Order of two Bloch levels at Γ in a square lattice with plane group p4gm

A particle in the infinite continuum has H = −∇² + V, with

V = 0.6 C₁ − C₂ − 0.8 C₃
C₁ = cos 2x + cos 2y
C₂ = sin 2x sin y − sin x sin 2y
C₃ = sin 3x sin 2y − sin 2x sin 3y

Lengths are in units of a/2π and energies of (2πħ/a)²/2m, for a square of side a. Reciprocal vectors G = (h, j) have integer entries, and |G|² = h² + j².

At Bloch vector k = (0, 0), sector A is even under (x, y) → (−x + π, y + π), and odd under (x + π, −y + π). Sector B is even under (−y + π, −x + π), and odd under (−x + π, y + π). Bound their lowest levels, E_A and E_B, and Δ = E_B − E_A.

Bounds are rounded outwards (lower ones down, upper ones up). Percentages, and bounds on Δ for this V, come from the printed numbers.

Term by term V ≥ −(0.6×2 + 1×2 + 0.8×2) = −4.8, and subdividing the cell proves V ≥ v = −2.65.

Sector A has symmetrized waves of kinetic energy 1, 2, 4, …, of which 17 are needed.

function | kinetic energy t | mean square
f₁ = sin x | 1 | 1/2
f₂ = cos x sin y | 2 | 1/4
f₃ = sin 2y | 4 | 1/2
f₄ = sin 2x cos y | 5 | 1/4
f₅ = sin x cos 2y | 5 | 1/4
f₆ = cos 2x sin 2y | 8 | 1/4
f₇ = sin 3x | 9 | 1/2
f₈ = cos 3x sin y | 10 | 1/4
f₉ = cos x sin 3y | 10 | 1/4
f₁₀ = sin 3x cos 2y | 13 | 1/4
f₁₁ = sin 2x cos 3y | 13 | 1/4
f₁₂ = sin 4x cos y | 17 | 1/4
f₁₃ = sin x cos 4y | 17 | 1/4
f₁₄ = cos 3x sin 3y | 18 | 1/4
f₁₅ = cos 4x sin 2y | 20 | 1/4
f₁₆ = sin 4x cos 3y | 25 | 1/4
f₁₇ = sin 3x cos 4y | 25 | 1/4

C₁f₁ = −(1/2) f₁ + f₅ + (1/2) f₇
C₂f₁ = (1/2) f₂ − (1/2) f₃ + (1/2) f₆ − (1/2) f₈
C₃f₁ = (1/2) f₆ − (1/2) f₉ + (1/2) f₁₄ − (1/2) f₁₅
Vf₁ = −0.3 f₁ − 0.5 f₂ + 0.5 f₃ + 0.6 f₅ − 0.9 f₆ + 0.3 f₇ + 0.5 f₈ + 0.4 f₉ − 0.4 f₁₄ + 0.4 f₁₅
C₁f₂ = (1/2) f₈ + (1/2) f₉
C₂f₂ = (1/4) f₁ − (1/4) f₄ − (1/4) f₅ + (1/4) f₇ − (1/4) f₁₀ + (1/4) f₁₁
C₃f₂ = (1/4) f₄ − (1/4) f₅ − (1/4) f₁₀ − (1/4) f₁₁ + (1/4) f₁₂ + (1/4) f₁₃ − (1/4) f₁₆ + (1/4) f₁₇
Vf₂ = −0.25 f₁ + 0.05 f₄ + 0.45 f₅ − 0.25 f₇ + 0.3 f₈ + 0.3 f₉ + 0.45 f₁₀ − 0.05 f₁₁ − 0.2 f₁₂ − 0.2 f₁₃ + 0.2 f₁₆ − 0.2 f₁₇

So f₁ has energy θ = 1 − 0.3 = 0.7, and squared couplings (after normalization) w₂ = 0.5²/2 = 0.125, w₃ = 0.5² = 0.25, w₅ = 0.6²/2 = 0.18, w₆ = 0.9²/2 = 0.405, w₇ = 0.3² = 0.09, w₈ = 0.5²/2 = 0.125, w₉ = 0.4²/2 = 0.08, w₁₄ = 0.4²/2 = 0.08 and w₁₅ = 0.4²/2 = 0.08. Orthogonal to f₁ and f₂, H ≥ t + v ≥ 4 − 2.65 = 1.35. So E = 0.15 is a lower bound if the Schur complement of H − E on f₁ and f₂ is nonnegative. Each other function lowers that by at most the product of its couplings over t + v − E, which leaves 1/2 × [[a, b], [b, c]], with
a = 0.55 − 0.25/1.2 − 0.18/2.2 − 0.405/5.2 − 0.09/6.2 − 0.205/7.2 − 0.08/15.2 − 0.08/17.2 ≥ 0.129
c = 0.925 − 0.1025/2.2 − 0.0625/6.2 − 0.09/7.2 − 0.1025/10.2 − 0.04/14.2 − 0.04/22.2 ≥ 0.841
|b| = |−0.25 − 0.135/2.2 + 0.075/6.2 − 0.135/7.2| ≤ 0.319
As a > 0 and ac ≥ b², E_A ≥ 0.15. From above, f₁ + u f₂ has energy (0.7 − 0.5 u + u²)/(1 + 0.5 u²), and u = 0.36 gives E_A ≤ 0.62.

Sector B starts at t = 1, 2, 5, …, of which eleven are needed.

function | t | mean square
g₁ = cos x − cos y | 1 | 1
g₂ = sin x sin y | 2 | 1/4
g₃ = cos 2x cos y − cos x cos 2y | 5 | 1/2
g₄ = sin 2x sin 2y | 8 | 1/4
g₅ = cos 3x − cos 3y | 9 | 1
g₆ = sin 3x sin y + sin x sin 3y | 10 | 1/2
g₇ = cos 3x cos 2y − cos 2x cos 3y | 13 | 1/2
g₈ = cos 4x cos y − cos x cos 4y | 17 | 1/2
g₉ = sin 3x sin 3y | 18 | 1/4
g₁₀ = sin 4x sin 2y + sin 2x sin 4y | 20 | 1/2
g₁₁ = cos 4x cos 3y − cos 3x cos 4y | 25 | 1/2

C₁g₁ = (1/2) g₁ − g₃ + (1/2) g₅
C₂g₁ = g₂ − g₄ + (1/2) g₆
C₃g₁ = g₄ − (1/2) g₆ − g₉ + (1/2) g₁₀
Vg₁ = 0.3 g₁ − g₂ − 0.6 g₃ + 0.2 g₄ + 0.3 g₅ − 0.1 g₆ + 0.8 g₉ − 0.4 g₁₀
C₁g₂ = −g₂ + (1/2) g₆
C₂g₂ = (1/4) g₁ + (1/4) g₃ − (1/4) g₅ + (1/4) g₇
C₃g₂ = (1/4) g₃ + (1/4) g₇ − (1/4) g₈ + (1/4) g₁₁
Vg₂ = −0.25 g₁ − 0.6 g₂ − 0.45 g₃ + 0.25 g₅ + 0.3 g₆ − 0.45 g₇ + 0.2 g₈ − 0.2 g₁₁

Here θ = 1 + 0.3 = 1.3, and w₂ = 1²/4 = 0.25, w₃ = 0.6²/2 = 0.18, w₄ = 0.2²/4 = 0.01, w₅ = 0.3² = 0.09, w₆ = 0.1²/2 = 0.005, w₉ = 0.8²/4 = 0.16 and w₁₀ = 0.4²/2 = 0.08. Keeping g₁ and g₂, with E = 0.45 below 5 − 2.65:
a = 0.85 − 0.18/1.9 − 0.01/4.9 − 0.09/5.9 − 0.005/6.9 − 0.16/14.9 − 0.08/16.9 ≥ 0.721
c = 0.2375 − 0.10125/1.9 − 0.0625/5.9 − 0.045/6.9 − 0.10125/9.9 − 0.02/13.9 − 0.02/21.9 ≥ 0.154
|b| = |−0.25 − 0.135/1.9 − 0.075/5.9 + 0.015/6.9| ≤ 0.332
As a > 0 and ac ≥ b², E_B ≥ 0.45. From above, g₁ + u g₂ has energy (1.3 − 0.5 u + 0.35 u²)/(1 + 0.25 u²), and u = 1.8 gives E_B ≤ 0.85.

So far −0.17 ≤ Δ ≤ 0.7, which leaves the order open. Now let P project on a sector's n functions of least kinetic energy, listed above or not. Ritz's upper bound ignores the rest. Schur's lower bound keeps the couplings to them, but lowers V to −2.65 among them. Aronszajn's lowers W = V + 2.65 ≥ 0 to WP(PWP)⁻¹PW, and also bounds the second level, which Temple's inequality needs.

sector | n | Ritz (upper) | Schur | Aronszajn | Temple | (upper − best lower)/splitting | time
A | 1 | 0.70 | −0.76 | −0.70 | no bound | 493% | 3 ms
A | 3 | 0.55 | 0.26 | 0.29 | −0.42 | 92% | 3 ms
A | 7 | 0.411 | 0.346 | 0.351 | 0.039 | 21% | 3 ms
A | 17 | 0.3618 | 0.3603 | 0.3603 | 0.3402 | 0.53% | 4 ms
A | 40 | 0.3604692 | 0.3604668 | 0.3604668 | 0.3603863 | 0.00085% | 6 ms
B | 1 | 1.30 | −0.78 | −0.70 | no bound | 705% | 3 ms
B | 3 | 0.727 | 0.622 | 0.630 | −0.078 | 34% | 3 ms
B | 7 | 0.660 | 0.641 | 0.642 | 0.412 | 6.3% | 3 ms
B | 16 | 0.644230 | 0.644190 | 0.644191 | 0.642851 | 0.014% | 3 ms
B | 36 | 0.64419307 | 0.64419303 | 0.64419303 | 0.64419094 | 1.4×10⁻⁵% | 5 ms

Hence 0.28372383 ≤ Δ ≤ 0.28372627, and A is lower. Among all the levels at this k (uncertified), E_A is shared by bands 2 and 3 and E_B is band 4.

First-order perturbation theory gives Δ = 0.6. Second order gives 0.7 − 0.125/1 − 0.25/3 − 0.18/4 − 0.405/7 − 0.09/8 − 0.205/9 − 0.08/17 − 0.08/19 ≈ 0.346 for A, which is provably too low, by about 5.1% of |Δ|. For B it gives 1.3 − 0.25/1 − 0.18/4 − 0.01/7 − 0.09/8 − 0.005/9 − 0.16/17 − 0.08/19 ≈ 0.978, which is provably too high, by about 118% of |Δ|.

By Hellmann–Feynman, ⟨C⟩ is a level's slope in that term's amplitude. The means in the converged states are uncertified, and the last column is proved.

term | mean in f₁ | in state A | in g₁ | in state B | Δ without the term
C₁ | −1/2 | −0.70 | 1/2 | −0.49 | [0.0223, 0.0224]
C₂ | 0 | 0.42 | 0 | 0.64 | [0.572, 0.573]
C₃ | 0 | 0.13 | 0 | 0.14 | [0.276, 0.277]